Choosing moments to bound the energy of a C₁₁H₁₁ radical with one square in the Pariser–Parr–Pople model

The molecule is C₁₁H₁₁, with the SMILES [CH2]C1=C(C=C)C(C=C)=C1C=C. Its 11 carbons, numbered in that order, have one π orbital each, and the 11 bonds are 1–2–3–4–5, 6–7–8, 9–10–11, 2–9, 3–6 and 6–9. The Hamiltonian is H = −t Σ hᵢⱼ + U Σ nᵢ↑nᵢ↓ + Σ Vᵢⱼ(nᵢ − 1)(nⱼ − 1), where hᵢⱼ = Σσ (c†ᵢσ cⱼσ + h.c.) hops along a bond. Here t = 2.4 eV and U = 8 eV. The geometry is idealized as flat, with bonds of 1.4 Å, regular rings, radial bonds from the rings and 120° angles in the chains; 6–3–4–5, 9–6–7–8 and 6–9–10–11 are trans. The last sum has each pair of atoms once. At r Å apart, Vᵢⱼ is the screened form U/(2√(1 + 0.6117r²)) rounded to 0.01 eV, which at the shortest distances gives 2.70 eV at 1.40 Å, 2.17 eV at 1.98 Å and 1.87 eV at 2.42 Å.

E₀ is the lowest energy of this finite lattice model with 11 π electrons. Which of 10 families of constraints raise a lower bound on it most cheaply?

Bounds are rounded outwards (lower ones down, upper ones up), and in the table of candidates, shares between 1.5% and 2% are rounded down. Unless stated otherwise, gaps and percentages come from the printed numbers.

The Hückel levels are ±5.918, ±3.394, ±3.156, ±2.400, ±1.047 and 0 eV, so 11 free electrons leave an open shell, with one in the orbital at 0 eV, at a total of −31.83 eV. With the interaction, the best determinant found gives E₀ ≤ −18.0704 eV, and a Lanczos vector of spin 1/2 over 213,444 determinants gives E₀ ≤ −20.0375 eV. Their difference, 1.9671 eV, serves as the correlation energy.

A ground state chosen with total Sᶻ = ½ makes the matrix ⟨A†B⟩ positive semidefinite for A, B in any list of operators, and has ⟨A†(Σnᵢ − 11)⟩ = ⟨A†(Sᶻ − ½)⟩ = 0, so the least ⟨H⟩ under these conditions is a lower bound. The first list has 1, cᵢσ, nᵢ, nᵢ↑nᵢ↓, cᵢ↑cᵢ↓, the spins Sᵢ and their adjoints. Averaging over particle–hole conjugation leaves 462 unknown moments, and the bound is −31.8299 eV, which up to rounding is no better than dropping the interaction. No state has the optimal moments found. They make atom 7 empty, single and double with probabilities p₀ = 0.000, p₁ = 1.000 and p₂ = 0.000, for which Cauchy–Schwarz limits √(⟨h₆₇⟩² + ⟨h₇₈⟩²) to √(8p₁)(√p₀ + √p₂) = 0.00, yet they have √(0.926² + 1.754²) = 1.98.

At atom 2 the equations of motion are
  [c₂↑, H] = −2.4c₁↑ − 2.4c₃↑ − 2.4c₉↑ + 8n₂↓c₂↑ + φc₂↑,
  [n₂↓c₂↑, H] = 8n₂↓c₂↑ + φn₂↓c₂↑ − 2.4(n₂↓c₁↑ − S⁻₂c₁↓ + c†₁↓c₂↑c₂↓) − 2.4(n₂↓c₃↑ − S⁻₂c₃↓ + c†₃↓c₂↑c₂↓) − 2.4(n₂↓c₉↑ − S⁻₂c₉↓ + c†₉↓c₂↑c₂↓),
where φ = 2.7(n₁ − 1) + 2.7(n₃ − 1) + 2.7(n₉ − 1) + 2.17(n₆ − 1) + … is the potential of the other atoms.
They suggest some of these 10 candidates, each taken together with adjoints, spin-rotated images and i ↔ j:
- Hubbard operators: nᵢ↓cᵢ↑ on the 11 atoms
- bond hops: c†ᵢσ cⱼσ′ on the 11 bonds
- bond pairs: cᵢσ cⱼσ′ on the 11 bonds
- spin-dressed electrons: Sᶻᵢcⱼ↑ + S⁻ᵢcⱼ↓ on the 11 bonds
- charge-dressed electrons: nᵢcⱼ↑ on the 11 bonds
- exchange operators: Sᵢ·Sⱼ on the 11 bonds
- spin twists: Sᵢ×Sⱼ on the 11 bonds
- distant spin dressings: Sᶻᵢcₖ↑ + S⁻ᵢcₖ↓ on the 13 pairs i, k two bonds apart
- two-site density matrices: ρ ⪰ 0 on the 11 bonds
- three-site density matrices: ρ ⪰ 0 on the 15 connected triples

Each round tries every candidate left. The table gives the share of the remaining gap that it closes, and in brackets the moments that it adds. Of those that close at least 2% and a third of the round's largest share, the best per added moment is kept. A row ends when its family is kept. We stop after six rounds. Figures for sets whose bounds aren't printed use unrounded values.

candidate | round 1 | round 2 | round 3 | round 4 | round 5 | round 6
Hubbard operators | 80% (165) | 68% (132)
bond hops | 80% (715) | 65% (693) | 32% (693) | 45% (618)
bond pairs | 54% (286) | 21% (264) | 0% (264) | 1.6% (249) | 10% (213)
spin-dressed electrons | 0% (466) | 39% (433) | 38% (631)
charge-dressed electrons | 58% (434) | 29% (401) | 32% (599) | 34% (934) | 24% (889) | 19% (889)
exchange operators | 0% (253) | 0% (253) | 0% (253) | 0% (253) | 0.2% (333) | 0.3% (333)
spin twists | 0% (224) | 10% (224) | 0% (224) | 2% (209) | 4% (399) | 3% (399)
distant spin dressings | 0% (560) | 9% (560) | 18% (755) | 17% (1269) | 21% (1175) | 20% (1175)
two-site density matrices | 42% (33)
three-site density matrices | 70% (1362) | 48% (1329) | 27% (1290) | 28% (1095) | 18% (990) | 14% (960)

round | added | moments | largest block | seconds for the kept set | E₀ ≥ | gap/correlation energy
1 | two-site density matrices | 495 | 22 | 0.6 | −26.8254 | 345%
2 | Hubbard operators | 627 | 22 | 0.6 | −22.1959 | 110%
3 | spin-dressed electrons | 1258 | 44 | 2.5 | −21.3840 | 68%
4 | bond hops | 1876 | 44 | 5.8 | −20.7743 | 37%
5 | bond pairs | 2089 | 44 | 6.0 | −20.7035 | 34%
6 | charge-dressed electrons | 2978 | 66 | 19 | −20.5802 | 28%

The spin-dressed electrons work together with the two-site density matrices: they raise the bound by under 0.001 eV in round 1, but by 2.632 eV in round 2. Once the Hubbard operators are in, the gain from bond hops falls from 4.437 eV to 0.694 eV. Leaving one family out of the final set multiplies its gap by 1.02 (two-site density matrices), 1.46 (Hubbard operators), 2.1 (spin-dressed electrons), 1.65 (bond hops), 1.03 (bond pairs) and 1.23 (charge-dressed electrons).

Here are some uncertified moments of the optima found, beside the trial state's. Spin correlations are left out where the energy needn't fix them yet.

moment | round 1 | round 2 | round 6 | trial state
⟨n₁↑n₁↓⟩ | 0.076 | 0.100 | 0.117 | 0.125
⟨n₂↑n₂↓⟩ | 0.076 | 0.159 | 0.164 | 0.167
⟨n₃↑n₃↓⟩ | 0.060 | 0.139 | 0.152 | 0.158
⟨n₄↑n₄↓⟩ | 0.084 | 0.154 | 0.155 | 0.159
⟨n₅↑n₅↓⟩ | 0.084 | 0.099 | 0.113 | 0.119
⟨n₆↑n₆↓⟩ | 0.058 | 0.150 | 0.158 | 0.170
⟨n₇↑n₇↓⟩ | 0.077 | 0.151 | 0.154 | 0.157
⟨h₁₂⟩ | 1.439 | 1.411 | 1.456 | 1.518
⟨h₂₃⟩ | 0.905 | 0.768 | 0.719 | 0.664
⟨h₂₉⟩ | 0.899 | 0.773 | 0.720 | 0.665
⟨h₃₄⟩ | 1.245 | 1.063 | 1.009 | 0.946
⟨h₃₆⟩ | 0.873 | 0.895 | 0.933 | 0.967
⟨h₄₅⟩ | 1.362 | 1.428 | 1.425 | 1.480
⟨h₆₇⟩ | 1.254 | 1.013 | 0.915 | 0.817
⟨S₁·S₂⟩ | – | – | −0.402 | −0.421
⟨S₂·S₃⟩ | – | – | −0.109 | −0.087
⟨S₂·S₉⟩ | – | – | −0.109 | −0.087
⟨S₃·S₄⟩ | – | – | −0.207 | −0.173
⟨S₃·S₆⟩ | – | – | −0.190 | −0.187
⟨S₄·S₅⟩ | – | – | −0.393 | −0.409

With the multipliers checked in interval arithmetic, the families kept give −20.5802 ≤ E₀ ≤ −20.0375 eV. For the plain Hubbard model on the same graph, in units of t, here is the bracket with the first list and Hubbard operators, and the share of it that one more family closes. Families that would need 1800 moments or more in the original model are left out.

model | Hubbard, U = 1t | Hubbard, U = 2t | Hubbard, U = 4t
E₀ ≤ | −10.809 | −8.823 | −6.090
E₀ ≥ | −10.995 | −9.317 | −6.994
bond hops | 0.2% | 2% | 5%
bond pairs | 0% | 0% | 0%
spin-dressed electrons | 56% | 58% | 57%
charge-dressed electrons | 24% | 20% | 17%
exchange operators | 0% | 0% | 0%
spin twists | 0% | 0% | 0%
distant spin dressings | 44% | 38% | 30%
two-site density matrices | 0% | 0% | 0.2%